The octupole polarizability of a harmonic well with a Lorentzian bump, in three dimensions

One particle moves in the 3D continuum with H = −½∇² + V and V = r²/2 + (11/3)/(r² + 1/3). The positive function ψ = (1 + 3r²) exp(−r²/2) solves Hψ = Eψ with E = 7/2, and so is the ground state. For W = r³ P₃(cos θ), bound α = 2⟨Wψ|(H − E)⁻¹|Wψ⟩/⟨ψ|ψ⟩ from both sides, using only averages in ψ. Bounds are rounded outwards. Widths are taken from the printed bounds; other table entries, intermediate steps and diagnostics use unrounded values.

As an exception, percentages come from the printed numbers.

The density ψ² has ⟨r⁴⟩ = 393/28, ⟨r⁶⟩ = 3009/40 and ⟨r⁸⟩ = 38421/80. With u = rψ′/ψ, ⟨u²r⁴⟩ = 19629/80, ⟨u²r⁶⟩ = 63855/32 and ⟨u²r⁸⟩ = 1154439/64, and by parts ⟨2urᵏ⟩ = −(k + 3)⟨rᵏ⟩. The angular factor Y = P₃(cos θ) has mean square 1/7, and −r²∇²Y = 12Y.

For a trial response Fψ, the energy above E is ½⟨|∇F|²⟩, so Hylleraas's principle reads α ≥ ⟨4FW − |∇F|²⟩. With F = f(r)Y this is (1/7)⟨4fr³ − f′² − 12f²/r²⟩. The best multiple of r³ gives Kirkwood's α ≥ (1/7)×(3009/20)²/(1179/4) = 1006009/91700 ≈ 10.97. Adding r⁵ gives the matrix [1179/4, 81243/40; 81243/40, 1421577/80] and source v = (3009/20, 38421/40), so f = 0.6496 r³ − 0.02019 r⁵ and α ≥ (1/7)×78.3332 ≈ 11.190.

From above, take any flow J that carries the induced charge, −∇·(ψ²J) = 2ψ²W. Then ⟨4FW − |∇F|²⟩ = ⟨|J|² − |J − ∇F|²⟩, so α ≤ ⟨|J|²⟩ (Thomson's principle), with no need for a gap. For J = aY r̂ + br∇Y, any a(r) fixes 12b = 2r⁴ + ra′ + (2 + 2u)a, and α ≤ (1/7)⟨a² + 12b²⟩. A purely angular flow gives α ≤ (1/21)⟨r⁸⟩ = 12807/560 ≈ 22.87. For a = cr², the bound is (1/84)[38421/20 − 2×(3009/4)c + Bc²], with B = 4×(19629/80) − 28×(393/28) = 11769/20. At c = 5015/3923 it is α ≤ 6272909/549220 ≈ 11.43. Two terms have B = [11769/20, 156789/40; 156789/40, 2544831/80] and the source 5v, so a = 1.522 r² − 0.03652 r⁴ and α ≤ 11.331.

With n terms on each side (powers 3, 5, 7, 9, … in f, and one lower in a):
n | ms | α ≥ | α ≤ | width/α
1 | 1 | 10.97 | 11.43 | 4.1%
2 | 3 | 11.19 | 11.34 | 1.3%
3 | 11 | 11.249 | 11.306 | 0.51%
4 | 18 | 11.270 | 11.296 | 0.23%
6 | 55 | 11.2824 | 11.2897 | 0.065%
8 | 93 | 11.2853 | 11.2880 | 0.024%
12 | 220 | 11.28661 | 11.28712 | 0.0045%

Before rounding, the width is exactly ⟨|J − ∇F|²⟩. The flow accounts for 31% of it at n = 1 and 35% at n = 2. Kirkwood's value, 1006009/91700, is 2.8% too low. Read backwards with the last row, Unsöld's α ≤ 2⟨W²⟩/Δ limits the gap Δ from E to this channel's spectrum to at most 1.905.